Sturmian bounds for H₈⁷⁺ as a piece of the face-centred cubic lattice

Nuclei 1–8, each of charge 1, are fixed at (0,0,1), (1,0,0), (2,0,1), (2,1,0), (2,1,2), (3,1,1), (3,2,2) and (3,3,1), in units of 0.8/√2. An electron in ℝ³, at distances r₁, …, r₈ from them, has H = −½Δ − 1/r₁ − … − 1/r₈ in atomic units. We enclose its ground energy E.

Bounds are rounded outwards (lower ones down, upper ones up), and the ratios Mv/v up for E's lower bound and down for its upper one. Gaps and percentages of −E come from the printed bounds.

The point group C₂ makes the sites within {1,8}, {2,7}, {3,6} and {4,5} equivalent. The table gives the distances Rᵢⱼ, the potential of the other charges Zⱼ, and ⟨H⟩ (rounded up) in each nucleus's own 1s orbital. Distances, overlaps and matrices are shown rounded, but used unrounded.
site | to 1 | to 2 | to 3 | to 4 | to 5 | to 6 | to 7 | to 8 | Σ Zⱼ/Rᵢⱼ | 1s energy
1 | 0 | 0.8 | 1.13 | 1.39 | 1.39 | 1.79 | 2.12 | 2.4 | 5.03 | −4.58
2 | 0.8 | 0 | 0.8 | 0.8 | 1.39 | 1.39 | 1.96 | 2.12 | 6.18 | −5.04
3 | 1.13 | 0.8 | 0 | 0.8 | 0.8 | 0.8 | 1.39 | 1.79 | 7.16 | −5.50
4 | 1.39 | 0.8 | 0.8 | 0 | 1.13 | 0.8 | 1.39 | 1.39 | 6.80 | −5.41
Site 3 gives E ≤ −5.50, and merging all 8 units of charge gives E ≥ −32.

In the inner product of −½Δ + k²/2, k/rᵢ = Σₙ Pᵢₙ/n, where Pᵢₙ projects on the n² Sturmians of shell n about site i (hydrogen orbitals, all with exponent k). So H ≥ −k²/2 exactly when K = Σ ZᵢPᵢₙ/n is at most k (Birman–Schwinger). Past shell N, replacing 1/n by 1/(N+1) raises K and gives a lower bound on E, while replacing it by 0 gives an upper bound. As Σₙ Pᵢₙ = 1, either leaves a finite matrix.

For N = 1, K ≤ 4 + ½Σ ZᵢPᵢ₁, and that sum's nonzero eigenvalues are those of Mᵢⱼ = S(Rᵢⱼ)Zⱼ, with the overlap S(R) = (1+kR)e^(−kR). For a positive v, the top one lies between the least and greatest (Mv)ᵢ/vᵢ (Collatz–Wielandt). At k = 4.8, S(0.8) = 0.104, S(1.13) = 0.028, S(1.39) = 0.0099, S(1.79) = 0.0018, S(1.96) = 0.00086 and the rest are under 0.0005. Here are M, with its columns summed over equivalent sites, and a v:
M | 1,8 | 2,7 | 3,6 | 4,5 | v | Mv/v
1 | 1.000 | 0.104 | 0.030 | 0.020 | 1 | 1.155
2 | 0.104 | 1.001 | 0.114 | 0.114 | 1 | 1.334
3 | 0.030 | 0.114 | 1.104 | 0.208 | 1 | 1.456
4 | 0.020 | 0.114 | 0.208 | 1.028 | 1 | 1.370
So K ≤ 4 + 1.456/2 ≤ 4.8, and E ≥ −11.52.
For the upper bound, K ≥ Σ ZᵢPᵢ₁. At k = 2.55, S(0.8) = 0.395, S(1.13) = 0.217, S(1.39) = 0.132, S(1.79) = 0.058, S(1.96) = 0.041, S(2.12) = 0.029 and S(2.4) = 0.016. Here are M, with its columns summed over equivalent sites, and a v:
M | 1,8 | 2,7 | 3,6 | 4,5 | v | Mv/v
1 | 1.016 | 0.424 | 0.275 | 0.265 | 3 | 2.802
2 | 0.424 | 1.041 | 0.528 | 0.528 | 5 | 2.561
3 | 0.275 | 0.528 | 1.395 | 0.791 | 6 | 2.763
4 | 0.265 | 0.528 | 0.791 | 1.217 | 6 | 2.579
So K reaches 2.561 ≥ 2.55, and E ≤ −3.25125.

More shells, with k tuned, give these bounds in interval arithmetic. Only functions invariant under C₂ are needed, as the ground state is positive.
N | functions | tail 8/(N+1) | lower | upper | gap/(−E) | time
1 | 4 | 4 | −11.1 | −3.3 | 103% | 70 ms
2 | 20 | 8/3 | −8.14 | −5.51 | 35% | 50 ms
3 | 56 | 2 | −7.68 | −6.77 | 12% | 60 ms
4 | 120 | 8/5 | −7.58 | −7.32 | 3.4% | 80 ms
6 | 364 | 8/7 | −7.552 | −7.516 | 0.48% | 0.3 s
8 | 816 | 8/9 | −7.546 | −7.533 | 0.17% | 1.3 s
10 | 1540 | 8/11 | −7.5438 | −7.5371 | 0.089% | 4.3 s
From N = 6 to 10 the gap falls like N^−3.3. The upper bound passes site 3's −5.50 by N = 2. An uncertified Ritz calculation in 380 Gaussians gives −7.5411.

A cut only misprices the weight beyond it. Here, uncertified, are the N = 10 trial state's weights ⟨Pᵢₙ⟩ in percent, the Gaussians' ⟨1/rᵢ⟩ = −∂E/∂Zᵢ, and the same derivative of the N = 2 lower bound.
site | n=1 | 2 | 3 | 4 | 5 | 6 | n>6 | ⟨1/rᵢ⟩ | at N=2
1 | 2.8 | 13.9 | 31.8 | 31.9 | 13.6 | 3.4 | 2.6 | 0.783 | 1.07
2 | 10.9 | 29.1 | 34.4 | 18.2 | 4.9 | 1.2 | 1.3 | 1.05 | 1.31
3 | 32.8 | 45.0 | 18.5 | 2.6 | 0.5 | 0.2 | 0.4 | 1.53 | 1.77
4 | 25.6 | 44.2 | 25.2 | 3.6 | 0.7 | 0.2 | 0.5 | 1.40 | 1.60
So ⟨−½Δ⟩ ≈ −7.541 + 2×0.783 + 2×1.05 + 2×1.53 + 2×1.40 ≈ 2.0. Cutting only some sites from 8 shells to 2 drops the lower bound from −7.546 to −7.847 for {1,8} (4.0% of −E), −7.687 for {2,7} (1.9%), −7.578 for {4,5} (0.42%) and −7.571 for {3,6} (0.33%).

Taking one nucleus away, with the others fixed, releases its repulsion less the rise in E:
removed | N | new E | repulsion lost | net energy released
1 | 7 | [−6.808, −6.793] | [5.0253, 5.0254] | [4.274, 4.297]
2 | 7 | [−6.611, −6.594] | [6.1761, 6.1762] | [5.226, 5.251]
3 | 7 | [−6.203, −6.184] | [7.1645, 7.1646] | [5.804, 5.831]
4 | 7 | [−6.293, −6.273] | [6.7989, 6.7990] | [5.528, 5.555]
Losing nucleus 3 provably releases most among these.